Temple and Schur bounds for Fe₄ as a sulfide-bridged chain

Sites 1, 3, 4 are Fe²⁺ (s = 2); site 2 is Fe³⁺ (s = 5/2). H = Σ J Sᵢ·Sⱼ over 3 bonds (model values, cm⁻¹):
J = 180 on 1–2
J = 120 on 2–3
J = 45 on 3–4
Bound E(S), the lowest energy of total spin S, and find the ground state's spin.

Bounds are rounded outwards (lower ones down, upper ones up), and the squared elements w and the terms of Schur's sum are rounded up. Errors and differences come from the printed numbers.

With S(…) summing spins, H is H₀ = 120 S(1,3)·S₂ plus V = 60 S₁·S₂ + 45 S₃·S₄. If S(1,3) and S(1,2,3) have spins a and b, H₀ has Kambe's levels ε = −60 a(a+1) + 60 b(b+1) − 525. Piece by piece,
  60 S₁·S₂ ≥ −60×2×(5/2 + 1) = −420
  45 S₃·S₄ ≥ −45×2×(2 + 1) = −270
So V ≥ −420 − 270 = −690.

By Weyl, a sector's nth level is at least its nth ε − 690; ρ is this bound for n = 2. Its first Kambe state has ⟨H⟩ = η ≥ E, where each bond of V adds J × projection factors × the dot product of the groups it joins. V's squared elements w to other states follow from 6j symbols, and only nonzero ones are listed. Temple gives E ≥ η − Σw/(ρ − η) if η < ρ. The Schur complement gives E ≥ L if L < ρ and Σ w/(ε − 690 − L) ≤ η − L.

S = 1/2, 9 multiplets: (a, b) = (4, 3/2) at ε = −1500, (4, 5/2) at −1200, (3, 3/2) at −1020, (3, 5/2) at −720, …
  η = −1500 + 60×(1/2)×(−25/2) + 45×(−9/2) = −2077.5, and ρ = −1890.
  To (4, 5/2) at −1200: w = 45²×1/2 = 1012.5
  To (3, 3/2) at −1020: w = (5×60 + 6×45)²×27/560 < 15665
  To (3, 5/2) at −720: w = 45²×1/70 < 28.93
  Temple: E ≥ −2077.5 − 16706.43/187.5 ≥ −2166.7.
  Schur: L = −2120.2 works, as 1012.5/230.2 + 15665/410.2 + 28.93/710.2 ≤ 4.4 + 38.19 + 0.05 = 42.64 ≤ 42.7.

S = 3/2, 15 multiplets: (a, b) = (4, 3/2) at ε = −1500, (3, 1/2) at −1200, (4, 5/2) at −1200, (3, 3/2) at −1020, …
  η = −1500 + 60×(1/2)×(−25/2) + 45×(−3) = −2010, and ρ = −1890.
  To (3, 1/2) at −1200: w = 45²×27/14 < 3906
  To (4, 5/2) at −1200: w = 45²×7/4 < 3544
  To (3, 3/2) at −1020: w = (5×60 + 4×45)²×27/560 < 11109
  To (3, 5/2) at −720: w = 45²×1/20 = 101.25
  Temple: E ≥ −2010 − 18660.25/120 ≥ −2165.6.
  Schur: L = −2079.6 works, as 3906/189.6 + 3544/189.6 + 11109/369.6 + 101.25/669.6 ≤ 20.61 + 18.7 + 30.06 + 0.16 = 69.53 ≤ 69.6.

S = 5/2, 18 multiplets: (a, b) = (4, 3/2) at ε = −1500, (3, 1/2) at −1200, (4, 5/2) at −1200, (3, 3/2) at −1020, …
  η = −1500 + 60×(1/2)×(−25/2) + 45×(−1/2) = −1897.5, and ρ = −1890.
  To (3, 1/2) at −1200: w = 45²×3 = 6075
  To (4, 5/2) at −1200: w = 45²×3 = 6075
  To (3, 3/2) at −1020: w = (15×60 + 2×45)²×3/560 < 5251
  To (3, 5/2) at −720: w = 45²×3/35 < 173.6
  Temple: E ≥ −1897.5 − 17574.6/7.5 ≥ −4240.8, worse than Weyl's −2190.
  Schur: L = −2013.5 works, as 6075/123.5 + 6075/123.5 + 5251/303.5 + 173.6/603.5 ≤ 49.2 + 49.2 + 17.31 + 0.29 = 116 ≤ 116.

S = 7/2, 18 multiplets: (a, b) = (4, 3/2) at ε = −1500, (4, 5/2) at −1200, (3, 3/2) at −1020, (4, 7/2) at −780, …
  η = −1500 + 60×(1/2)×(−25/2) + 45×3 = −1740, and ρ = −1890.
  To (4, 5/2) at −1200: w = 45²×3 = 6075
  To (3, 3/2) at −1020: w = (5×60 − 4×45)²×27/560 < 694.3
  To (3, 5/2) at −720: w = 45²×3/35 < 173.6
  Temple fails, as η ≥ ρ.
  Schur: L = −1923.8 works, as 6075/33.8 + 694.3/213.8 + 173.6/513.8 ≤ 179.74 + 3.25 + 0.34 = 183.33 ≤ 183.8.

Diagonalization certifies −2102.2387 ≤ E(1/2) ≤ −2102.2386. Errors from that upper end, relative to η − E ≈ −2077.5 + 2102.2386 = 24.7386, with Schur and Ritz keeping the lowest Kambe states exactly:
  Weyl: ≥ −2190 (355%)
  Temple: ≥ −2166.7 (261%)
  1 state: ≥ −2120.2 (73%), ≤ −2077.5 (100%)
  2 states: ≥ −2117.5 (62%), ≤ −2080.0 (90%)
  3 states: ≥ −2103.3 (4.3%), ≤ −2100.6 (6.6%)
  5 states: ≥ −2102.288 (0.20%), ≤ −2102.154 (0.34%)
  8 states: ≥ −2102.2389 (<0.01%), ≤ −2102.2384 (<0.01%)
Second-order perturbation theory, −2077.5 − 1012.5/300 − 15665/480 − 28.93/780 ≈ −2113.5, is too low by 46% of η − E.

For other spins Weyl gives E(9/2) ≥ −1890 from (4, 5/2), E(11/2) ≥ −1470 from (4, 7/2), E(13/2) ≥ −930 from (4, 9/2), and no less for the rest. So S = 1/2 is lowest, by between −2079.6 + 2102.2386 = 22.6386 and −2010 + 2102.2387 = 92.2387 cm⁻¹.